A renormalized lower bound for the spin-½ XY chain

Each site n ∈ ℤ has a spin Sₙ of length ½ (ħ = 1), and

H = Σₙ [−SˣₙSˣₙ₊₁ − 0.5 SʸₙSʸₙ₊₁].

Bound the ground-state energy per site, e, by consistent marginals that a matrix-product tensor compresses.

Bounds are rounded outwards (lower ones down, upper ones up). Gaps come from the printed numbers.

Take the matrix-product state with A(↑) = [[6, 2], [−2, 1]] and A(↓) = [[−6, 2], [−2, −1]]. On the entries 11, 12, 22 of a symmetric M, its transfer map M → ΣAMAᵀ is [[72, 0, 8], [0, 4, 0], [8, 0, 2]], with leading eigenvalue 37 + √1289 ≈ 72.90. Contracting with the fixed point [[0.899, 0], [0, 0.101]] (shown rounded) on both sides gives ⟨SˣₙSˣₙ₊₁⟩ = 0.2376 and ⟨SʸₙSʸₙ₊₁⟩ = 0.0555, so e ≤ −0.2653. Bond dimension χ = 16 gives e ≤ −0.265886. The best product state found has −0.250000, which puts the correlation energy at about 0.015886. Gaps to −0.265886, in brackets below, are fractions of that.

Minimizing the energy over density matrices of a window whose left and right marginals agree gives e ≥ −0.37501 on 2 sites (687%), −0.280 on 3 (89%), −0.280 on 4 (89%), −0.2694 on 5 (22%), −0.2694 on 6 (22%), −0.2670 on 7 (7.0%) and −0.2670 on 8 (7.0%), the last in 9 s.

Beyond six sites, keep only ω = (1⊗W⊗1)ρ(1⊗W⊗1)ᵀ, of side 4χ², where W sends the inner spins to the product of their matrices: ↑↑ → [[32, 14], [−14, −3]], ↑↓ → [[−40, 10], [10, −5]], ↓↑ → [[−40, −10], [−10, −5]], ↓↓ → [[32, −14], [14, −3]], and so on. If R and L multiply in one more spin's matrix on the right and on the left, the next length's ω′ ⪰ 0 has tr_right ω′ = (1⊗R)ω(1⊗R)ᵀ and tr_left ω′ = (L⊗1)ω(L⊗1)ᵀ. The state is also averaged over the rotation by π about z and the rotation by π about x, which the six-site ρ must respect. The true state meets all these conditions whatever the tensor, so each entry below is a lower bound on e. A column ends when it stalls, closes the gap or grows costly.

sites | side of ρ | the tensor above | a χ = 3 tensor with energy −0.265872 | a χ = 4 tensor with energy −0.265881
8 | 256 | −0.2670 (7.0%), 0.09 s | −0.2670 (7.0%), 0.2 s | −0.2670 (7.0%), 2 s
12 | 4096 | −0.26654 (4.1%), 0.1 s | −0.26605 (1.0%), 1 s | −0.26603 (0.91%), 14 s
16 | 65536 | −0.26654 (4.1%), 0.2 s | −0.265949 (0.40%), 2 s | −0.265919 (0.21%), 21 s
24 | 2²⁴ | not run | −0.265937 (0.32%), 4 s | −0.265905 (0.12%), 46 s
32 | 2³² | not run | −0.265937 (0.32%), 6 s | not run

Compression leaves a gap of 0.000019 at best in this table, 59 times smaller than the 0.001114 of eight full sites. A random χ = 2 tensor gives −0.2678 (12%) on 12 sites. Altogether −0.265905 ≤ e ≤ −0.265886. The lower bound comes from the table's entry for 24 sites and χ = 4, and the upper from the state with χ = 16, by separate certificates that are not printed.

uncertified mean | optimum on 24 sites, χ = 4 | a trial state of large χ
SˣₙSˣₙ₊₁ | 0.2334 | 0.2336
SʸₙSʸₙ₊₁ | 0.0649 | 0.0647